Certified correlations of the spin-(3/2, ½) Heisenberg sawtooth chain with a field along z

Each cell n ∈ ℤ has spins aₙ and bₙ of lengths 3/2 and ½ (ħ = 1), and

H = Σₙ [aₙ·bₙ + bₙ·aₙ₊₁ + 0.75 aₙ·aₙ₊₁ − 1.5 (aᶻₙ + bᶻₙ)].

Bound the mean of O = bᶻₙ, averaged over n, in every ground state, and then other correlations.

Bounds, including those on probabilities, are rounded outwards (lower ones down, upper ones up). Widths and probabilities come from the printed bounds.

The spectrum of O runs from −0.5 to 0.5. A matrix-product state of bond dimension χ = 48 has energy at most U = −3.0539 per cell. A ground state of H is a trial state for H + tΣₙO, so if that operator's energy is at least L(t), then t⟨O⟩ ≥ L(t) − U.

For t = 0.5, that operator is the sum of the translates of

K = 0.44 a₁·b₁ + 0.56 a₂·b₂ + 0.56 b₁·a₂ + 0.44 b₂·a₃ + 0.375 a₁·a₂ + 0.375 a₂·a₃ − 0.33 aᶻ₁ − 0.84 aᶻ₂ − 0.33 aᶻ₃ − 0.5 bᶻ₁ − 0.5 bᶻ₂.

The lowest sectors of K begin at −3.029 for total Sᶻ = −½, −3.031 for ½, −2.980 for 3/2 and −3.0582 for 5/2. So ⟨O⟩ ≥ (−3.059 + 3.0539)/0.5 ≥ −0.011.

Averaged over translations, any state's density matrix on the consecutive sites a₁, b₁, a₂, b₂, a₃, b₃ (written a₁…b₃) has equal marginals on its first and last four spins. Minimizing the energy over all such matrices, at round values of t picked with hindsight from the optimization below, gives:

t | L(t) | ⟨O⟩
−10 | −8.032 | ≤ 0.498
−5 | −5.543 | ≤ 0.498
−2 | −4.063 | ≤ 0.505
0.2 | −3.0468 | ≥ 0.035
0.5 | −2.960 | ≥ 0.187
1 | −3.077 | ≥ −0.024

With t optimized for each side, and shown rounded, the interval closes as follows. Each row rests on separate certificates, which are not printed. At infinite t, H drops out, which leaves a bound on O alone, such as an end of its spectrum. Widths are fractions of the operator's spectral range.

best cluster tried of each length, by L(0) | L(0) | best t (lower, upper) | ⟨O⟩ | width | time
a₁b₁a₂ | −3.563 | 1.9, −∞ | −0.380 to 0.5 | 88% | 0.1 s
a₁…b₂ | −3.563 | 1.023, −∞ | −0.259 to 0.5 | 76% | 0.2 s
a₁…a₃ | −3.156 | 0.563, −8.1 | 0.132 to 0.498 | 37% | 0.5 s
a₁…b₃ | −3.124 | 0.493, −6.8 | 0.189 to 0.498 | 31% | 2 s

Without any U, a₁…b₃ allows −0.5 to 0.5; with U = −2.479 (χ = 1), −0.487 to 0.5; with U = −2.937 (χ = 2), −0.019 to 0.5; with U = −3.039 (χ = 4), 0.159 to 0.5.

The same method bounds other means. The last two columns, from the density matrix that gives L(0) and from the trial state, are uncertified.

operator | spectral range | proved on a₁…b₃ | width | at L(0) | trial state
aₙ·bₙ | 2 | −0.500 to 0.274 | 39% | −0.122 | −0.211
aₙ·aₙ₊₁ | 6 | −2.989 to −2.085 | 15% | −2.711 | −2.509
aᶻₙ | 3 | −0.034 to 0.352 | 13% | 0.124 | 0.117
bᶻₙ | 1 | 0.189 to 0.498 | 31% | 0.407 | 0.383
(aᶻₙ)² | 2 | 0.833 to 1.880 | 52% | 1.420 | 1.642
aᶻₙbᶻₙ | 1.5 | −0.133 to 0.107 | 16% | 0.005 | −0.014
aˣₙbˣₙ + aʸₙbʸₙ | 2 | −0.424 to 0.238 | 33% | −0.127 | −0.197
aᶻₙaᶻₙ₊₁ | 4.5 | −1.722 to −0.442 | 28% | −1.115 | −1.361
aˣₙaˣₙ₊₁ + aʸₙaʸₙ₊₁ | 5.606 | −2.372 to −0.786 | 28% | −1.596 | −1.149

These averages over n have consequences. The spins aₙ and bₙ add up to 1 with mean probability 23.8 to 62.5%. The spin aₙ has z component ±3/2 with mean probability 29.1 to 81.5%. The signs of ⟨aₙ·bₙ⟩, ⟨aᶻₙ⟩, ⟨aᶻₙbᶻₙ⟩ and ⟨aˣₙbˣₙ + aʸₙbʸₙ⟩ stay open.